Which rows of the Q and G conditions a lower bound can do without

Example 1: the molecule C₃H₇P (SMILES CC=CP), in the valence orbitals of 6-31G

The molecule C₃H₇P (SMILES CC=CP, with its heavy atoms numbered from the left). Its nuclei are fixed at these points, in Å:
C1 −0.01 −0.045 −2.444
C2 −0.003 0.375 −1.014
C3 0.005 −0.46 0.015
P 0.105 0.029 1.76
H5 −0.019 −1.129 −2.535
H6 0.872 0.345 −2.952
H7 −0.886 0.36 −2.951
H8 −0.004 1.445 −0.842
H9 0.037 −1.532 −0.148
H10 −1.152 −0.466 2.111
H11 −0.382 1.323 1.583
We keep 24 electrons in 23 localized RHF/6-31G valence orbitals, freeze 16 core electrons and leave out everything beyond the span of the intrinsic atomic orbitals (built on a minimal ANO-RCC basis). Filled in Hartree–Fock: 1 = σ(C1–C2), 2 = σ(C1–H5), 3 = σ(C1–H6), 4 = σ(C1–H7), 5 = σ(C2–C3), 6 = π(C2–C3), 7 = σ(C2–H8), 8 = σ(C3–P), 9 = σ(C3–H9), 10 = sp(P), 11 = σ(P–H10), 12 = σ(P–H11). Empty: 13 = σ*(C1–C2), 14 = σ*(C1–H5), 15 = σ*(C1–H6), 16 = σ*(C1–H7), 17 = σ*(C2–C3), 18 = π*(C2–C3), 19 = σ*(C2–H8), 20 = σ*(C3–P), 21 = σ*(C3–H9), 22 = σ*(P–H10), 23 = σ*(P–H11).

H is the Hamiltonian in these orbitals, defined by its integrals rounded to doubles, and E₀ is its lowest singlet energy, in this finite basis and not the continuum. Energies are in millihartree, measured from the Hartree–Fock energy, rounded to −458.26845 hartree. Hartree–Fock means the solution that our iterations reach, which need not be the lowest. Bounds are proved, rounding errors included, and other numbers are only computed. The bounds are rounded outwards, and the windows between them come from the printed numbers, as do percentages. A solve can stop short of its optimum, usually by under 0.1 millihartree, so two solves of the same program can differ slightly.

A lower bound L comes from a semidefinite program that writes H − L as a sum of squares, plus terms that vanish at this electron number and spin. The P, Q and G conditions supply the squares O†O in which O is a sum of terms a_p a_q (P), of terms a†_p a†_q (Q), or of terms a†_p a_q and a constant (G). The T2′ condition supplies (C + u)†(C + u) + (C + v)(C + v)†, whose three-body parts cancel. Here C is a sum of cubic terms a†_p a_q a_r, and u and v are sums of single annihilators. We use the doublet part of T2′, in which C has spin ½ and is a sum of terms E_pq a_r, where E_pq = a†_p↑ a_q↑ + a†_p↓ a_q↓. The dual program minimizes the energy over one- and two-electron density matrices that give the vanishing terms a zero mean and no allowed square a negative one. No real state need have these relaxed density matrices. A square's mean is a quadratic form in its coefficients, so each condition says that this form's matrix has no negative eigenvalue. To write it, we normal-order the terms with respect to Hartree–Fock, and count distinct products of spin-orbital operators as orthonormal.

An upper bound comes from a trial state, for which we try two or more choices of orbitals and starting point, suggested by a rough solve with T2′, and keep the most promising. Apart from the bound, we compute the state's second-order perturbation correction, from a random sample of its terms if there are too many to sum.

A selected-CI trial state of about 2 million determinants in localized orbitals gives E₀ ≤ −252.1, and second-order perturbation theory would lower its energy by 0.49. P, Q and G give E₀ ≥ −342.7, so the window between the bounds is 90.6 wide.

We also impose T2′ on the 6480 index triples pqr with at least two indices occupied in the mean field, and keep it throughout this search. Then E₀ ≥ −273.9, a window of 21.8.

Each of P, Q and G splits into blocks by the spin of O, with a row for each of its orthonormal two-operator terms. The table describes an optimal certificate, apart from its T2′ squares. A block's weight is the sum of its squared coefficients, its rank counts the orthogonal squares that weigh over 1 millihartree, and its slack is the mean of its squares in the trial state. A spin multiplet of squares counts once in the rank, and in full in the weight. With T2′, the ranks can depend on how many squares our solver starts with, and need not be what the optimum requires.
block | rows | rank | weight | slack
singlet P | 276 | 60 | 2800 | 1.7
triplet P | 253 | 25 | 140 | 0.0
singlet Q | 276 | 49 | 3000 | 0.8
triplet Q | 253 | 10 | 150 | 0.1
singlet G | 529 | 51 | 11000 | 7.6
triplet G | 529 | 25 | 3100 | 1.2

We now remove rows from Q and G, to make the program smaller. We sort the orbitals into classes: c = 6, 18 (most correlated, with an occupation in the trial state more than 0.06 from Hartree–Fock's); f = 1–5, 7–12 (other filled); e = 13–17, 19–23 (other empty). The rows c†e of G are the terms a†_p a_q with p in c and q in e, the rows c†e† of Q are the terms a†_p a†_q, and ∗ is any orbital. Each round tries several removals, solves each roughly to find its loss, and keeps the one that loses least per row. We then solve that one accurately, so its bound can differ a little from what the loss suggests. Before solving, we find the rows' weight in the present certificate, and their deletion cost: the mean that the squares would have at the relaxed density matrices, where they now vanish, if we just deleted those terms.

A round's candidates are all such sets of rows, each within one block, that hold over 3.5% of the rows left in Q and G, counting as one any that would remove the same pairs of orbitals from the same block. If we have more than eight to choose from, we try the four with the lowest value of (deletion cost + 0.01 × weight + 0.3)/rows^1.5, and four others at random. We leave out of the tables any whose solve doesn't converge. We stop after 11 rounds, or sooner if our losses reach half the window of P, Q and G, or if a round has fewer than four removals to compare.

Round 1, with 1587 rows of Q and G. We try 8 of the 27 candidates.
removal | rows | weight | deletion cost
(a) f†e† from triplet Q | 110 | 9.1 | 0.01
(b) f†∗† from triplet Q | 187 | 150 | 0.03
(c) e†∗† from triplet Q | 175 | 9.2 | 0.04
(d) ∗†∗† from triplet Q | 253 | 150 | 0.00
(e) f†f from singlet G | 121 | 2600 | 55.7
(f) f†e from singlet G | 110 | 5100 | 75.8
(g) ∗†f from singlet G | 253 | 2700 | 135
(h) e†e from triplet G | 100 | 220 | 1.0
Losses (here and below, from the unrounded bounds), smallest first: (a) 0.00, (c) 0.02, (b) 0.09, (d) 0.09, (h) 1.5, (f) 273, (e) 850, (g) 1110.
We remove (a), which leaves E₀ ≥ −274.0, a window of 21.9.

Round 2, with 1477 rows of Q and G. We try 8 of the 28 candidates.
removal | rows | weight | deletion cost
(a) f†e† from singlet Q | 110 | 89 | 0.33
(b) e†∗† from triplet Q | 65 | 0.1 | 0.02
(c) ∗†∗† from triplet Q | 143 | 120 | 0.00
(d) f†f from singlet G | 121 | 2600 | 55.7
(e) e†f from singlet G | 110 | 76 | 75.8
(f) f†f from triplet G | 121 | 100 | 0.36
(g) e†e from triplet G | 100 | 220 | 1.0
(h) e†∗ from triplet G | 230 | 250 | 22.2
Losses, smallest first: (b) 0.02, (c) 0.08, (f) 0.31, (a) 0.56, (g) 1.5, (h) 2.2, (e) 55.3, (d) 851.
We remove (b), which leaves E₀ ≥ −274.0, a window of 21.9.

Round 3, with 1412 rows of Q and G. We try 8 of the 27 candidates.
removal | rows | weight | deletion cost
(a) f†e† from singlet Q | 110 | 89 | 0.33
(b) e†∗† from singlet Q | 185 | 110 | 20.5
(c) f†∗† from triplet Q | 77 | 94 | 0.00
(d) ∗†∗† from triplet Q | 78 | 94 | 0.00
(e) f†e from singlet G | 110 | 5100 | 75.9
(f) f†∗ from singlet G | 253 | 8100 | 136
(g) f†f from triplet G | 121 | 100 | 0.36
(h) e†e from triplet G | 100 | 220 | 1.0
Losses, smallest first: (d) 0.05, (c) 0.05, (g) 0.29, (a) 0.54, (h) 1.5, (b) 3.7, (e) 273, (f) 1490.
We remove (d), which leaves E₀ ≥ −274.0, a window of 21.9.

Round 4, with 1334 rows of Q and G. We try 8 of the 24 candidates.
removal | rows | weight | deletion cost
(a) f†e† from singlet Q | 110 | 87 | 0.33
(b) f†e from singlet G | 110 | 5100 | 76.1
(c) e†∗ from singlet G | 230 | 2400 | 137
(d) f†f from triplet G | 121 | 100 | 0.36
(e) f†∗ from triplet G | 253 | 2800 | 23.1
(f) e†e from triplet G | 100 | 220 | 1.0
(g) e†∗ from triplet G | 230 | 250 | 22.4
(h) ∗†∗ from triplet G | 529 | 3100 | 0.00
Losses, smallest first: (d) 0.31, (a) 0.55, (f) 1.5, (e) 2.2, (g) 2.2, (h) 2.2, (b) 273, (c) 4030.
We remove (d), which leaves E₀ ≥ −274.4, a window of 22.3.

Round 5, with 1213 rows of Q and G. We try 8 of the 28 candidates.
removal | rows | weight | deletion cost
(a) f†e† from singlet Q | 110 | 99 | 0.38
(b) f†∗† from singlet Q | 198 | 3000 | 21.2
(c) ∗†e from singlet G | 230 | 8000 | 133
(d) f†e from triplet G | 110 | 2200 | 19.8
(e) e†e from triplet G | 100 | 170 | 0.73
(f) e†∗ from triplet G | 230 | 190 | 19.2
(g) ∗†e from triplet G | 230 | 2400 | 19.0
(h) ∗†∗ from triplet G | 408 | 2500 | 0.00
Losses, smallest first: (a) 0.61, (e) 1.3, (h) 1.9, (d) 1.9, (f) 1.9, (g) 1.9, (b) 4.4, (c) 4060.
We remove (h), which leaves E₀ ≥ −276.3, a window of 24.2.

Round 6, with 805 rows of Q and G. We try 8 of the 18 candidates.
removal | rows | weight | deletion cost
(a) c†∗† from singlet Q | 45 | 170 | 1.1
(b) f†e† from singlet Q | 110 | 71 | 0.31
(c) f†∗† from singlet Q | 198 | 2800 | 20.4
(d) e†∗† from singlet Q | 185 | 92 | 20.0
(e) ∗†∗† from singlet Q | 276 | 2900 | 0.00
(f) f†e from singlet G | 110 | 6200 | 79.5
(g) e†∗ from singlet G | 230 | 2600 | 143
(h) ∗†f from singlet G | 253 | 2800 | 140
Losses, smallest first: (b) 0.52, (a) 2.1, (d) 3.8, (c) 4.4, (e) 4.4, (f) 315, (h) 1290, (g) 4810.
We remove (b), which leaves E₀ ≥ −276.8, a window of 24.7.

Round 7, with 695 rows of Q and G. We try 8 of the 17 candidates.
removal | rows | weight | deletion cost
(a) c†∗† from singlet Q | 45 | 150 | 1.0
(b) e†∗† from singlet Q | 75 | 20 | 18.3
(c) ∗†∗† from singlet Q | 166 | 2500 | 0.00
(d) f†e from singlet G | 110 | 6400 | 81.3
(e) f†∗ from singlet G | 253 | 9900 | 147
(f) ∗†c from singlet G | 46 | 1000 | 14.0
(g) ∗†f from singlet G | 253 | 2900 | 144
(h) ∗†∗ from singlet G | 529 | 13000 | 0.04
Losses, smallest first: (a) 2.0, (b) 3.3, (c) 3.9, (f) 79.5, (d) 324, (g) 1330, (e) 1870, (h) 5620.
We remove (c), which leaves E₀ ≥ −280.7, a window of 28.6.

Round 8, with 529 rows of Q and G. We try 8 of the 15 candidates.
removal | rows | weight | deletion cost
(a) c†f from singlet G | 22 | 25 | 4.9
(b) c†e from singlet G | 20 | 210 | 1.3
(c) f†f from singlet G | 121 | 3000 | 62.2
(d) f†∗ from singlet G | 253 | 10000 | 149
(e) e†c from singlet G | 20 | 44 | 3.6
(f) ∗†c from singlet G | 46 | 1100 | 14.6
(g) ∗†f from singlet G | 253 | 3100 | 145
(h) ∗†∗ from singlet G | 529 | 14000 | 0.06
Losses, smallest first: (a) 6.7, (b) 7.8, (e) 8.4, (f) 86.7, (c) 1110, (g) 1330, (d) 1930, (h) 8410.
We remove (a), which leaves E₀ ≥ −287.4, a window of 35.3.

Round 9, with 507 rows of Q and G. We try 8 of the 14 candidates.
removal | rows | weight | deletion cost
(a) c†e from singlet G | 20 | 99 | 0.68
(b) c†∗ from singlet G | 24 | 450 | 13.0
(c) f†∗ from singlet G | 253 | 9500 | 142
(d) e†c from singlet G | 20 | 38 | 3.5
(e) e†f from singlet G | 110 | 72 | 71.2
(f) ∗†c from singlet G | 46 | 790 | 14.5
(g) ∗†f from singlet G | 231 | 3100 | 135
(h) ∗†∗ from singlet G | 507 | 13000 | 0.05
Losses, smallest first: (a) 6.4, (d) 7.4, (e) 62.7, (b) 81.3, (f) 89.9, (g) 1330, (c) 1990, (h) 8400.
We remove (a), which leaves E₀ ≥ −293.8, a window of 41.7.

Round 10, with 487 rows of Q and G. We try 8 of the 12 candidates.
removal | rows | weight | deletion cost
(a) f†c from singlet G | 22 | 400 | 3.3
(b) f†e from singlet G | 110 | 5400 | 72.8
(c) f†∗ from singlet G | 253 | 8800 | 144
(d) e†c from singlet G | 20 | 38 | 4.2
(e) e†∗ from singlet G | 230 | 2600 | 144
(f) ∗†f from singlet G | 231 | 3000 | 135
(g) ∗†e from singlet G | 210 | 7900 | 133
(h) ∗†∗ from singlet G | 487 | 12000 | 0.06
Losses, smallest first: (d) 10.0, (a) 17.4, (b) 342, (f) 1370, (c) 2010, (g) 7230, (e) 8170, (h) 8400.
We remove (d), which leaves E₀ ≥ −303.8, a window of 51.7.

Round 11, with 467 rows of Q and G. We try 8 of the 11 candidates.
removal | rows | weight | deletion cost
(a) f†c from singlet G | 22 | 180 | 1.7
(b) f†f from singlet G | 121 | 3000 | 69.1
(c) f†∗ from singlet G | 253 | 8000 | 142
(d) e†e from singlet G | 100 | 2600 | 79.6
(e) e†∗ from singlet G | 210 | 2600 | 142
(f) ∗†f from singlet G | 231 | 3000 | 133
(g) ∗†e from singlet G | 210 | 7400 | 132
(h) ∗†∗ from singlet G | 467 | 11000 | 0.07
Losses, smallest first: (a) 17.0, (b) 1300, (f) 1500, (c) 2050, (d) 8030, (g) 8050, (e) 8160, (h) 8390.
We remove (a), which leaves E₀ ≥ −320.8, a window of 68.7.

In all, removing 72% of the rows of Q and G has taken the window from 21.8 to 68.7.

Example 2: trimethylborane with its B–C4 bond stretched to 2.15 Å, in the valence orbitals of 6-31G

The definitions and methods carry over from above, with every symbol now referring to this example.

Trimethylborane (C₃H₉B, SMILES CB(C)C, with its heavy atoms numbered from the left), with its B–C4 bond stretched from 1.58 to 2.15 Å. Its nuclei are fixed at these points, in Å:
C1 −1.364 0.953 0
B 0 0.161 0
C3 1.369 0.946 0
C4 −0.005 −1.989 0
H5 −1.964 0.681 0.868
H6 −1.964 0.681 −0.868
H7 −1.255 2.035 0
H8 1.434 1.602 0.868
H9 2.251 0.311 0
H10 1.434 1.602 −0.868
H11 −0.996 −2.436 0
H12 0.531 −2.373 0.868
H13 0.531 −2.373 −0.868
We keep 24 electrons in 25 localized RHF/6-31G valence orbitals, freeze 8 core electrons and leave out everything beyond the span of the intrinsic atomic orbitals (built on a minimal ANO-RCC basis). Filled in Hartree–Fock: 1 = σ(C1–B), 2 = σ(C1–H5), 3 = σ(C1–H6), 4 = σ(C1–H7), 5 = σ(B–C3), 6 = σ(B–C4), 7 = σ(C3–H8), 8 = σ(C3–H9), 9 = σ(C3–H10), 10 = σ(C4–H11), 11 = σ(C4–H12), 12 = σ(C4–H13). Empty: 13 = σ*(C1–B), 14 = σ*(C1–H5), 15 = σ*(C1–H6), 16 = σ*(C1–H7), 17 = p(B), 18 = σ*(B–C3), 19 = σ*(B–C4), 20 = σ*(C3–H8), 21 = σ*(C3–H9), 22 = σ*(C3–H10), 23 = σ*(C4–H11), 24 = σ*(C4–H12), 25 = σ*(C4–H13).

Energies are in millihartree, measured from the Hartree–Fock energy, rounded to −143.42670 hartree.

A selected-CI trial state of about 500,000 determinants in localized orbitals gives E₀ ≤ −254.9, and second-order perturbation theory would lower its energy by 1.3. P, Q and G give E₀ ≥ −353.4, so the window between the bounds is 98.5 wide.

The table describes an optimal certificate.
block | rows | rank | weight | slack
singlet P | 325 | 51 | 2200 | 5.8
triplet P | 300 | 25 | 7400 | 9.8
singlet Q | 325 | 46 | 2800 | 7.9
triplet Q | 300 | 6 | 300 | 1.1
singlet G | 625 | 118 | 25000 | 58.2
triplet G | 625 | 72 | 7300 | 15.5

We now remove rows from Q and G, to make the program smaller. We sort the orbitals into classes: c = 6, 19 (most correlated, with an occupation in the trial state more than 0.04 from Hartree–Fock's); f = 1–5, 7–12 (other filled); e = 13–18, 20–25 (other empty).

With P, Q and G alone, we pass over any candidate that has 30% or more of the weight that Q and G began with.

Round 1, with 1875 rows of Q and G. We try 8 of the 29 candidates.
removal | rows | weight | deletion cost
(a) f†e† from singlet Q | 132 | 170 | 0.40
(b) f†∗† from triplet Q | 209 | 290 | 0.20
(c) e†e† from triplet Q | 66 | 0.0 | 0.05
(d) e†∗† from triplet Q | 222 | 250 | 0.26
(e) ∗†∗† from triplet Q | 300 | 300 | 0.00
(f) e†e from singlet G | 144 | 5600 | 116
(g) e†∗ from triplet G | 300 | 1200 | 60.8
(h) ∗†f from triplet G | 275 | 1900 | 60.2
Losses (here and below, from the unrounded bounds), smallest first: (c) 0.03, (e) 0.11, (b) 0.11, (d) 0.11, (a) 1.3, (h) 47.7, (g) 50.8, (f) 10000.
We remove (e), which leaves E₀ ≥ −353.5, a window of 98.6.

Round 2, with 1575 rows of Q and G. We try 8 of the 24 candidates.
removal | rows | weight | deletion cost
(a) f†e† from singlet Q | 132 | 180 | 0.42
(b) ∗†∗† from singlet Q | 325 | 2800 | 0.00
(c) f†f from singlet G | 121 | 5900 | 119
(d) ∗†f from singlet G | 275 | 6200 | 311
(e) e†e from triplet G | 144 | 1200 | 2.9
(f) e†∗ from triplet G | 300 | 1200 | 61.1
(g) ∗†f from triplet G | 275 | 2000 | 60.5
(h) ∗†∗ from triplet G | 625 | 7500 | 0.00
Losses, smallest first: (a) 1.3, (e) 10.8, (b) 13.9, (f) 53.2, (g) 71.4, (h) 105, (c) 11100, (d) 11400.
We remove (a), which leaves E₀ ≥ −354.8, a window of 99.9.

Round 3, with 1443 rows of Q and G. We try 8 of the 23 candidates.
removal | rows | weight | deletion cost
(a) e†e† from singlet Q | 78 | 33 | 32.7
(b) ∗†∗† from singlet Q | 193 | 2400 | 0.00
(c) e†e from singlet G | 144 | 5700 | 117
(d) e†∗ from singlet G | 300 | 6000 | 312
(e) f†f from triplet G | 121 | 2000 | 3.6
(f) e†e from triplet G | 144 | 1200 | 2.9
(g) e†∗ from triplet G | 300 | 1300 | 60.9
(h) ∗†∗ from triplet G | 625 | 7600 | 0.00
Losses, smallest first: (a) 11.7, (f) 12.4, (b) 12.6, (e) 30.7, (g) 58.3, (h) 121, (c) 10800, (d) 11700.
We remove (b), which leaves E₀ ≥ −367.3, a window of 112.4.

Round 4, with 1250 rows of Q and G. We try 8 of the 22 candidates.
removal | rows | weight | deletion cost
(a) e†∗ from singlet G | 300 | 6700 | 339
(b) ∗†c from singlet G | 50 | 1600 | 24.0
(c) f†f from triplet G | 121 | 1300 | 4.1
(d) e†e from triplet G | 144 | 2700 | 4.3
(e) e†∗ from triplet G | 300 | 2800 | 74.5
(f) ∗†c from triplet G | 50 | 550 | 5.4
(g) ∗†f from triplet G | 275 | 1400 | 74.1
(h) ∗†∗ from triplet G | 625 | 9800 | 0.00
Losses, smallest first: (f) 13.3, (d) 20.7, (c) 27.1, (g) 77.0, (e) 135, (h) 159, (b) 547, (a) 12400.
We remove (d), which leaves E₀ ≥ −388.1, a window of 133.2.

Round 5, with 1106 rows of Q and G. We try 8 of the 21 candidates.
removal | rows | weight | deletion cost
(a) f†e from singlet G | 132 | 10000 | 200
(b) e†e from singlet G | 144 | 4700 | 105
(c) f†f from triplet G | 121 | 1300 | 2.1
(d) f†e from triplet G | 132 | 7300 | 101
(e) f†∗ from triplet G | 275 | 8900 | 105
(f) ∗†c from triplet G | 50 | 610 | 6.4
(g) ∗†f from triplet G | 275 | 1400 | 104
(h) ∗†∗ from triplet G | 481 | 9500 | 0.00
Losses, smallest first: (f) 18.8, (c) 22.5, (d) 119, (g) 126, (e) 135, (h) 138, (a) 1450, (b) 13200.
We remove (c), which leaves E₀ ≥ −410.5, a window of 155.6.

In all, removing 47% of the rows of Q and G has taken the window from 98.5 to 155.6.

Example 3: ketene with its C2–O bond stretched to 1.30 Å, in 6-31G

The definitions and methods carry over from above, with every symbol now referring to this example.

Ketene (C₂H₂O, SMILES C=C=O, with its heavy atoms numbered from the left), with its C2–O bond stretched from 1.16 to 1.30 Å. Its nuclei are fixed at these points, in Å:
C1 0 0 1.242
C2 0 0 −0.046
O 0 0 −1.346
H4 0 −0.917 1.797
H5 0 0.917 1.797
We keep 16 electrons in 28 localized RHF/6-31G orbitals, and freeze 6 core electrons. Filled in Hartree–Fock: 1 = σ(C1–C2), 2 = πx(C1–C2), 3 = σ(C1–H4), 4 = σ(C1–H5), 5 = σ(C2–O), 6 = πy(C2–O), 7 = sp(O), 8 = px(O). Empty: 9 = σ*(C1–C2), 10 = πx*(C1–C2), 11 = σ*(C1–H4), 12 = σ*(C1–H5), 13 = σ*(C2–O), 14 = πy*(C2–O). Outer (empty, and beyond the valence shells): 15–18 = s, px, py, pz on C1; 19–22 = s, px, py, pz on C2; 23–26 = s, px, py, pz on O; 27 = s on H4; 28 = s on H5.

Energies are in millihartree, measured from the Hartree–Fock energy, rounded to −151.62407 hartree.

A selected-CI trial state of about 1 million determinants in localized orbitals gives E₀ ≤ −338.3, and second-order perturbation theory would lower its energy by 3.4. P, Q and G give E₀ ≥ −435.3, so the window between the bounds is 97.0 wide.

The table describes an optimal certificate.
block | rows | rank | weight | slack
singlet P | 406 | 201 | 16000 | 8.9
triplet P | 378 | 150 | 29000 | 9.2
singlet Q | 406 | 25 | 2300 | 7.2
triplet Q | 378 | 5 | 750 | 2.7
singlet G | 784 | 169 | 33000 | 51.7
triplet G | 784 | 98 | 14000 | 17.3

We now remove rows from Q and G, to make the program smaller. We sort the orbitals into classes: c = 2, 6, 10, 14 (most correlated, with an occupation in the trial state more than 0.06 from Hartree–Fock's); f = 1, 3–5, 7, 8 (other filled); e = 9, 11–13 (other empty valence); o = 15–28 (outer). The rows c†o of G are the terms a†_p a_q with p in c and q in o, the rows c†o† of Q are the terms a†_p a†_q, and ∗ is any orbital.

With P, Q and G alone, we pass over any candidate that has 30% or more of the weight that Q and G began with.

Round 1, with 2352 rows of Q and G. We try 8 of the 38 candidates.
removal | rows | weight | deletion cost
(a) f†o† from singlet Q | 84 | 21 | 0.35
(b) o†o† from singlet Q | 105 | 5.5 | 5.5
(c) o†o† from triplet Q | 91 | 0.0 | 0.02
(d) o†∗† from triplet Q | 287 | 34 | 0.69
(e) ∗†∗† from triplet Q | 378 | 750 | 0.00
(f) c†∗ from singlet G | 112 | 6700 | 98.8
(g) c†∗ from triplet G | 112 | 2500 | 13.5
(h) ∗†∗ from triplet G | 784 | 14000 | 0.00
Losses (here and below, from the unrounded bounds), smallest first: (c) 0.02, (d) 0.65, (a) 0.68, (e) 1.7, (b) 5.5, (g) 25.1, (h) 59.1, (f) 1550.
We remove (c), which leaves E₀ ≥ −435.3, a window of 97.0.

Round 2, with 2261 rows of Q and G. We try 8 of the 37 candidates.
removal | rows | weight | deletion cost
(a) c†∗† from singlet Q | 106 | 610 | 8.0
(b) f†o† from singlet Q | 84 | 21 | 0.35
(c) f†o† from triplet Q | 84 | 30 | 0.45
(d) o†∗† from triplet Q | 196 | 34 | 0.67
(e) ∗†∗† from triplet Q | 287 | 740 | 0.00
(f) f†o from singlet G | 84 | 11000 | 43.7
(g) e†∗ from singlet G | 112 | 3500 | 130
(h) ∗†o from triplet G | 392 | 9800 | 18.5
Losses, smallest first: (c) 0.41, (d) 0.64, (b) 0.67, (e) 1.6, (a) 17.7, (h) 30.4, (f) 384, (g) 1390.
We remove (d), which leaves E₀ ≥ −435.9, a window of 97.6.

Round 3, with 2065 rows of Q and G. We try 8 of the 32 candidates.
removal | rows | weight | deletion cost
(a) f†o† from singlet Q | 84 | 21 | 0.35
(b) f†∗† from singlet Q | 153 | 2100 | 26.0
(c) o†∗† from singlet Q | 301 | 35 | 10.4
(d) ∗†∗† from singlet Q | 406 | 2300 | 0.00
(e) ∗†f from singlet G | 168 | 3200 | 250
(f) ∗†e from singlet G | 112 | 6300 | 107
(g) o†∗ from triplet G | 392 | 1600 | 15.2
(h) ∗†∗ from triplet G | 784 | 14000 | 0.00
Losses, smallest first: (a) 0.67, (c) 9.1, (b) 20.0, (g) 20.9, (d) 21.1, (h) 61.5, (f) 1470, (e) 5150.
We remove (a), which leaves E₀ ≥ −436.6, a window of 98.3.

Round 4, with 1981 rows of Q and G. We try 8 of the 30 candidates.
removal | rows | weight | deletion cost
(a) o†o† from singlet Q | 105 | 5.2 | 5.2
(b) o†∗† from singlet Q | 217 | 13 | 9.5
(c) ∗†∗† from singlet Q | 322 | 2200 | 0.00
(d) o†f from singlet G | 84 | 60 | 58.9
(e) f†o from triplet G | 84 | 5100 | 10.0
(f) f†∗ from triplet G | 168 | 8400 | 38.6
(g) o†∗ from triplet G | 392 | 1600 | 15.4
(h) ∗†o from triplet G | 392 | 10000 | 19.4
Losses, smallest first: (a) 5.2, (b) 8.4, (e) 8.8, (c) 20.4, (g) 21.5, (h) 32.5, (f) 45.2, (d) 219.
We remove (b), which leaves E₀ ≥ −445.0, a window of 106.7.

Round 5, with 1764 rows of Q and G. We try 8 of the 28 candidates.
removal | rows | weight | deletion cost
(a) ∗†∗† from singlet Q | 105 | 860 | 0.00
(b) ∗†∗† from triplet Q | 91 | 500 | 0.00
(c) f†o from singlet G | 84 | 11000 | 46.1
(d) o†f from singlet G | 84 | 63 | 61.7
(e) o†∗ from singlet G | 392 | 4300 | 125
(f) o†o from triplet G | 196 | 1700 | 2.4
(g) o†∗ from triplet G | 392 | 1900 | 19.7
(h) ∗†f from triplet G | 168 | 1100 | 45.5
Losses, smallest first: (b) 1.0, (f) 4.1, (a) 12.0, (g) 30.1, (h) 42.6, (d) 224, (c) 393, (e) 2960.
We remove (b), which leaves E₀ ≥ −446.0, a window of 107.7.

Round 6, with 1673 rows of Q and G. We try 8 of the 26 candidates.
removal | rows | weight | deletion cost
(a) ∗†∗† from singlet Q | 105 | 930 | 0.00
(b) o†o from singlet G | 196 | 4000 | 22.4
(c) c†∗ from triplet G | 112 | 2800 | 17.1
(d) o†f from triplet G | 84 | 13 | 12.1
(e) o†o from triplet G | 196 | 1800 | 2.5
(f) o†∗ from triplet G | 392 | 1900 | 19.8
(g) ∗†e from triplet G | 112 | 2700 | 28.1
(h) ∗†o from triplet G | 392 | 12000 | 24.2
Losses, smallest first: (e) 4.3, (d) 8.3, (a) 13.7, (f) 30.3, (g) 33.1, (c) 34.1, (h) 45.2, (b) 2260.
We remove (e), which leaves E₀ ≥ −450.4, a window of 112.1.

Round 7, with 1477 rows of Q and G. We try 8 of the 33 candidates.
removal | rows | weight | deletion cost
(a) ∗†∗† from singlet Q | 105 | 890 | 0.00
(b) c†∗ from singlet G | 112 | 7000 | 104
(c) e†o from singlet G | 56 | 2100 | 6.2
(d) o†c from singlet G | 56 | 120 | 35.1
(e) o†e from singlet G | 56 | 180 | 3.3
(f) ∗†e from singlet G | 112 | 6500 | 115
(g) o†e from triplet G | 56 | 87 | 1.5
(h) o†∗ from triplet G | 196 | 120 | 21.5
Losses, smallest first: (g) 1.6, (e) 10.3, (a) 13.4, (c) 20.8, (h) 26.0, (d) 108, (f) 2260, (b) 3260.
We remove (g), which leaves E₀ ≥ −452.0, a window of 113.7.

Round 8, with 1421 rows of Q and G. We try 8 of the 34 candidates.
removal | rows | weight | deletion cost
(a) e†∗† from singlet Q | 50 | 44 | 7.5
(b) ∗†∗† from singlet Q | 105 | 900 | 0.00
(c) c†o from singlet G | 56 | 4500 | 18.0
(d) o†e from singlet G | 56 | 210 | 3.7
(e) o†∗ from singlet G | 392 | 3800 | 124
(f) f†∗ from triplet G | 168 | 12000 | 53.2
(g) o†c from triplet G | 56 | 16 | 5.0
(h) o†∗ from triplet G | 140 | 32 | 20.6
Losses, smallest first: (a) 5.9, (g) 7.0, (d) 11.1, (b) 13.5, (h) 24.3, (f) 68.1, (c) 165, (e) 4590.
We remove (a), which leaves E₀ ≥ −457.9, a window of 119.6.

Round 9, with 1371 rows of Q and G. We try 8 of the 31 candidates.
removal | rows | weight | deletion cost
(a) ∗†∗† from singlet Q | 55 | 410 | 0.00
(b) o†e from singlet G | 56 | 200 | 3.9
(c) o†o from singlet G | 196 | 3400 | 20.1
(d) c†o from triplet G | 56 | 2300 | 4.0
(e) c†∗ from triplet G | 112 | 2900 | 18.6
(f) f†o from triplet G | 84 | 8100 | 16.8
(g) o†c from triplet G | 56 | 16 | 4.9
(h) o†∗ from triplet G | 140 | 32 | 20.3
Losses, smallest first: (g) 6.9, (a) 7.6, (b) 11.0, (d) 11.8, (h) 24.1, (f) 28.0, (e) 42.0, (c) 3080.
We remove (g), which leaves E₀ ≥ −464.8, a window of 126.5.

Round 10, with 1315 rows of Q and G. We try 8 of the 29 candidates.
removal | rows | weight | deletion cost
(a) ∗†∗† from singlet Q | 55 | 410 | 0.00
(b) f†o from singlet G | 84 | 10000 | 46.1
(c) o†e from singlet G | 56 | 200 | 3.8
(d) o†o from singlet G | 196 | 3200 | 19.1
(e) ∗†e from singlet G | 112 | 6700 | 123
(f) c†∗ from triplet G | 112 | 2500 | 18.4
(g) e†∗ from triplet G | 112 | 1600 | 32.4
(h) ∗†∗ from triplet G | 476 | 15000 | 0.00
Losses, smallest first: (a) 7.9, (c) 10.4, (f) 38.9, (g) 46.2, (h) 86.6, (b) 418, (e) 2850, (d) 3160.
We remove (a), which leaves E₀ ≥ −472.7, a window of 134.4.

Round 11, with 1260 rows of Q and G. We try 8 of the 28 candidates.
removal | rows | weight | deletion cost
(a) f†o from singlet G | 84 | 10000 | 44.5
(b) e†o from singlet G | 56 | 2300 | 7.2
(c) e†∗ from singlet G | 112 | 4000 | 148
(d) o†e from singlet G | 56 | 190 | 3.8
(e) o†o from singlet G | 196 | 3100 | 18.9
(f) o†∗ from singlet G | 392 | 3500 | 124
(g) e†o from triplet G | 56 | 970 | 2.4
(h) o†f from triplet G | 84 | 16 | 15.7
Losses, smallest first: (g) 3.8, (d) 10.3, (h) 17.9, (b) 22.9, (a) 417, (c) 2930, (e) 3150, (f) 4870.
We remove (g), which leaves E₀ ≥ −476.5, a window of 138.2.

In all, removing 49% of the rows of Q and G has taken the window from 97.0 to 138.2.